Casimir bounds for a Heisenberg magnet in a field on a graph of five sites and seven bonds

Site i has spin sᵢ and spin vector Sᵢ (ħ = 1). Enclose the lowest eigenvalue E₀ of
  H = 2S₁·S₂ + 2S₁·S₃ + 2S₁·S₄ + 2S₂·S₃ + 2S₂·S₄ + 2S₃·S₄ + 5S₄·S₅ − 7Σᵢ Sᵢᶻ, with spin 1/2 on sites 1, 2, 3 and 5; 5/2 on site 4

Giving each term its own lowest eigenvalue, E₀ ≥ −221/4. Larger blocks can do better, and the addition of angular momenta solves some of them.

If the spins of two groups of sites add up to p ≥ q, the scalar product of their spin vectors is at least −q(p + 1). Two groups of sites whose spins add up to p and q have, at total spin S, a scalar product of at least [S(S+1) − p(p+1) − q(q+1)]/2. When a block's field μ equals one of its allowed values of S, S(S+1)/2 − μS is least there. Allowing single bonds to take shares of the field, write H as the sum of the left sides in
  3(−S₁ᶻ) ≥ −3/2
  3(−S₂ᶻ) ≥ −3/2
  3(−S₃ᶻ) ≥ −3/2
  2[S₁·S₂ − (S₁ + S₂)ᶻ] ≥ 2[(2 − 2·(3/4))/2 − 1] = −3/2
  2[S₁·S₃ − (S₁ + S₃)ᶻ] ≥ −3/2
  2S₁·S₄ ≥ −2·(1/2)·(7/2) = −7/2
  2[S₂·S₃ − (S₂ + S₃)ᶻ] ≥ −3/2
  2S₂·S₄ ≥ −7/2
  2S₃·S₄ ≥ −7/2
  (8/3)S₄·S₅ ≥ −(8/3)·(1/2)·(7/2) = −14/3
  (7/3)[S₄·S₅ − 3(S₄ + S₅)ᶻ] ≥ (7/3)[(12 − 35/4 − 3/4)/2 − 9] = −217/12
The shared terms add up: −3 − 2 − 2 = −7 for S₁ᶻ, S₂ᶻ, S₃ᶻ; 8/3 + 7/3 = 5 for S₄·S₅; −(7/3)·3 = −7 for S₄ᶻ, S₅ᶻ. So E₀ ≥ −169/4 = −42.25.

Allowing stars (a site with some of its neighbours), write H as the sum of the left sides in
  (3/4)[S₁·S₂ − (S₁ + S₂)ᶻ] ≥ (3/4)[(2 − 2·(3/4))/2 − 1] = −9/16
  (3/4)[S₁·S₃ − (S₁ + S₃)ᶻ] ≥ −9/16
  (3/4)[S₂·S₃ − (S₂ + S₃)ᶻ] ≥ −9/16
  (5/2)S₄·S₅ ≥ −(5/2)·(1/2)·(7/2) = −35/8
  (5/8)S₁·(S₂ + S₃) ≥ −(5/8)·(1/2)·2 = −5/8
  (5/8)S₂·(S₁ + S₃) ≥ −5/8
  (5/8)S₃·(S₁ + S₂) ≥ −5/8
  (1/2)[S₄·(S₁ + S₂ + S₅) − 3(S₁ + S₂ + S₄ + S₅)ᶻ] ≥ (1/2)[(12 − 35/4 − 15/4)/2 − 9] = −37/8
  (1/2)[S₄·(S₁ + S₃ + S₅) − 3(S₁ + S₃ + S₄ + S₅)ᶻ] ≥ −37/8
  (1/2)[S₄·(S₂ + S₃ + S₅) − 3(S₂ + S₃ + S₄ + S₅)ᶻ] ≥ −37/8
  S₄·(S₁ + S₂ + S₃ + S₅) − (5/2)(S₁ + S₂ + S₃ + S₄ + S₅)ᶻ ≥ (35/4 − 35/4 − 6)/2 − 25/4 = −37/4
Here 3/4 + 5/8 + 5/8 = 2 for S₁·S₂, S₁·S₃, S₂·S₃; −3/4 − 3/4 − (1/2)·3 − (1/2)·3 − 1·(5/2) = −7 for S₁ᶻ, S₂ᶻ, S₃ᶻ; 5/2 + 1/2 + 1/2 + 1/2 + 1 = 5 for S₄·S₅; 1/2 + 1/2 + 1 = 2 for S₁·S₄, S₂·S₄, S₃·S₄; −(1/2)·3 − (1/2)·3 − (1/2)·3 − 1·(5/2) = −7 for S₄ᶻ, S₅ᶻ. So E₀ ≥ −497/16 = −31.0625.

Over all pairs of a group with total spin S, Σ Sᵢ·Sⱼ = [S(S+1) − Σ sᵢ(sᵢ+1)]/2. Allowing fully connected groups, write H as the sum of the left sides in
  (5/2)S₄·S₅ ≥ −35/8
  (1/2)[S₄·(S₁ + S₂ + S₅) − 3(S₁ + S₂ + S₄ + S₅)ᶻ] ≥ −37/8
  (1/2)[S₄·(S₁ + S₃ + S₅) − 3(S₁ + S₃ + S₄ + S₅)ᶻ] ≥ −37/8
  (1/2)[S₄·(S₂ + S₃ + S₅) − 3(S₂ + S₃ + S₄ + S₅)ᶻ] ≥ −37/8
  S₄·(S₁ + S₂ + S₃ + S₅) − (5/2)(S₁ + S₂ + S₃ + S₄ + S₅)ᶻ ≥ −37/4
  S₁·S₂ + S₁·S₃ + S₂·S₃ ≥ (3/4 − 3·(3/4))/2 = −3/4
  S₁·S₂ + S₁·S₃ + S₂·S₃ − (3/2)(S₁ + S₂ + S₃)ᶻ ≥ (15/4 − 3·(3/4))/2 − 9/4 = −3/2
Here 5/2 + 1/2 + 1/2 + 1/2 + 1 = 5 for S₄·S₅; 1/2 + 1/2 + 1 = 2 for S₁·S₄, S₂·S₄, S₃·S₄; −(1/2)·3 − (1/2)·3 − (1/2)·3 − 1·(5/2) = −7 for S₄ᶻ, S₅ᶻ; −(1/2)·3 − (1/2)·3 − 1·(5/2) − 1·(3/2) = −7 for S₁ᶻ, S₂ᶻ, S₃ᶻ; 1 + 1 = 2 for S₁·S₂, S₁·S₃, S₂·S₃. So E₀ ≥ −119/4 = −29.75. Allowing bipartite blocks (two groups with every bond between them) gains nothing.

For an upper bound, take the state with
  S₂ + S₅ (spin 1) and S₄ coupled to spin 3/2 up, with scalar product −7/2 and ⟨S₂ᶻ⟩ = ⟨S₅ᶻ⟩ = −3/10, ⟨S₄ᶻ⟩ = 21/10
  S₁ᶻ = S₃ᶻ = 1/2
In a group of sites at its largest spin p, Sᵢ acts as sᵢ/p times the group's spin, and an inner bond gives sᵢsⱼ. The moments follow from a rule: if spins p and q are coupled to total spin S with Sᶻ = S, the first has the mean z component [S(S+1) + p(p+1) − q(q+1)]/(2S + 2). A bond between separate factors of the state gives ⟨Sᵢᶻ⟩⟨Sⱼᶻ⟩. This gives ⟨H⟩ = 2·(1/2)·(−3/10) + 2·(1/2)·(1/2) + 2·(1/2)·(21/10) + 2·(−3/10)·(1/2) + 2·(−7/4) + 2·(1/2)·(21/10) + 5·(−7/4) − 7·(5/2) = −25.65.

Hence −29.75 ≤ E₀ ≤ −25.65, a gap of 16% of the trial energy's depth below the spectrum's mean (at 0). Numerically (uncertified) E₀ ≈ −26.2500, so the lower bound has 85% of the slack.